Temple and Schur bounds for Cu₄Ni as a 5-site fragment of the triangular lattice

Sites 1, 2, 4, 5 are Cu²⁺ (s = 1/2); site 3 is Ni²⁺ (s = 1). H = Σ J Sᵢ·Sⱼ over 6 bonds (model values, cm⁻¹):
J = 100 on 2–4
J = 70 on 1–2
J = 60 on 3–4
J = 40 on 1–3, 2–3
J = 30 on 3–5
Bound E(S), the lowest energy of total spin S, and find the ground state's spin.

Bounds are rounded outwards (lower ones down, upper ones up), and the squared elements w and the terms of Schur's sum are rounded up. Errors and differences come from the printed numbers.

With S(…) summing spins, H is H₀ = 70 S(1,4)·S₂ + 40 S(1,2,4,5)·S₃ plus V = 30 S₂·S₄ + 20 S₃·S₄ − 10 S₃·S₅. If S(1,4), S(1,2,4) and S(1,2,4,5) have spins a, b and c, H₀ has Kambe's levels ε = −35 a(a+1) + 35 b(b+1) − 20 c(c+1) + 20 S(S+1) − 66.25. Piece by piece,
  20 S₄·S(2,3) ≥ −20×(1/2)×(3/2 + 1) = −25
  10 S₂·S₄ ≥ −10×(1/2)×(1/2 + 1) = −7.5
  −10 S₃·S₅ ≥ −10×1×(1/2) = −5
Pairs in several pieces get their full J: 20 + 10 = 30 on 2–4. So V ≥ −25 − 7.5 − 5 = −37.5.

By Weyl, a sector's nth level is at least its nth ε − 37.5; ρ is this bound for n = 2. Its first Kambe state has ⟨H⟩ = η ≥ E, where each bond of V adds J × projection factors × the dot product of the groups it joins. V's squared elements w to other states follow from 6j symbols, and only nonzero ones are listed. Temple gives E ≥ η − Σw/(ρ − η) if η < ρ. The Schur complement gives E ≥ L if L < ρ and Σ w/(ε − 37.5 − L) ≤ η − L.

S = 0, 3 multiplets: (a, b, c) = (1, 1/2, 1) at ε = −150, (0, 1/2, 1) at −80, (1, 3/2, 1) at −45.
  η = −150 + 30×(1/2)×(−1) + 20×(1/3)×(−2) − 10×(1/2)×(−2) = −505/3, between −168.33334 and −168.33333, and ρ = −117.5.
  To (0, 1/2, 1) at −80: w = (3×30 − 4×20)²×1/48 < 2.0834
  To (1, 3/2, 1) at −45: w = 20²×1/18 < 22.223
  Temple: E ≥ −168.33334 − 24.3064/50.83333 ≥ −168.812.
  Schur: L = −168.633 works, as 2.0834/51.133 + 22.223/86.133 ≤ 0.04075 + 0.25801 = 0.29876 ≤ 0.29966.

S = 1, 6 multiplets: (a, b, c) = (1, 1/2, 1) at ε = −110, (1, 3/2, 2) at −85, (1, 1/2, 0) at −70, (0, 1/2, 1) at −40, …
  η = −110 + 30×(1/2)×(−1) + 20×(1/3)×(−1) − 10×(1/2)×(−1) = −380/3, between −126.66667 and −126.66666, and ρ = −122.5.
  To (1, 3/2, 2) at −85: w = 20²×5/72 < 27.778
  To (1, 1/2, 0) at −70: w = (2×20 + 3×10)²×1/18 < 272.23
  To (0, 1/2, 1) at −40: w = (3×30 − 2×20)²×1/48 < 52.084
  To (1, 3/2, 1) at −5: w = 20²×1/72 < 5.5556
  To (0, 1/2, 0) at 0: w = 20²×1/6 < 66.667
  Temple: E ≥ −126.66667 − 424.3146/4.16666 ≥ −228.503, worse than Weyl's −147.5.
  Schur: L = −138.682 works, as 27.778/16.182 + 272.23/31.182 + 52.084/61.182 + 5.5556/96.182 + 66.667/101.182 ≤ 1.7166 + 8.73036 + 0.8513 + 0.05777 + 0.65889 = 12.01492 ≤ 12.01533.

Diagonalization certifies −168.5694 ≤ E(0) ≤ −168.5693. Errors from that upper end, relative to η − E ≈ −168.33333 + 168.5693 = 0.23597, with Schur and Ritz keeping the lowest Kambe states exactly:
  Weyl: ≥ −187.5 (8023%)
  Temple: ≥ −168.812 (103%)
  1 state: ≥ −168.633 (27%), ≤ −168.33333 (100%)
  2 states: ≥ −168.628 (25%), ≤ −168.354 (91%)
Second-order perturbation theory, −168.33333 − 2.0834/70 − 22.223/105 ≈ −168.5747, is too low by 2.3% of η − E.

For other spins Weyl gives E(2) ≥ −67.5 from (1, 1/2, 1), E(3) ≥ 77.5 from (1, 3/2, 2). So S = 0 is lowest, by between −138.682 + 168.5693 = 29.8873 and −126.66666 + 168.5694 = 41.90274 cm⁻¹.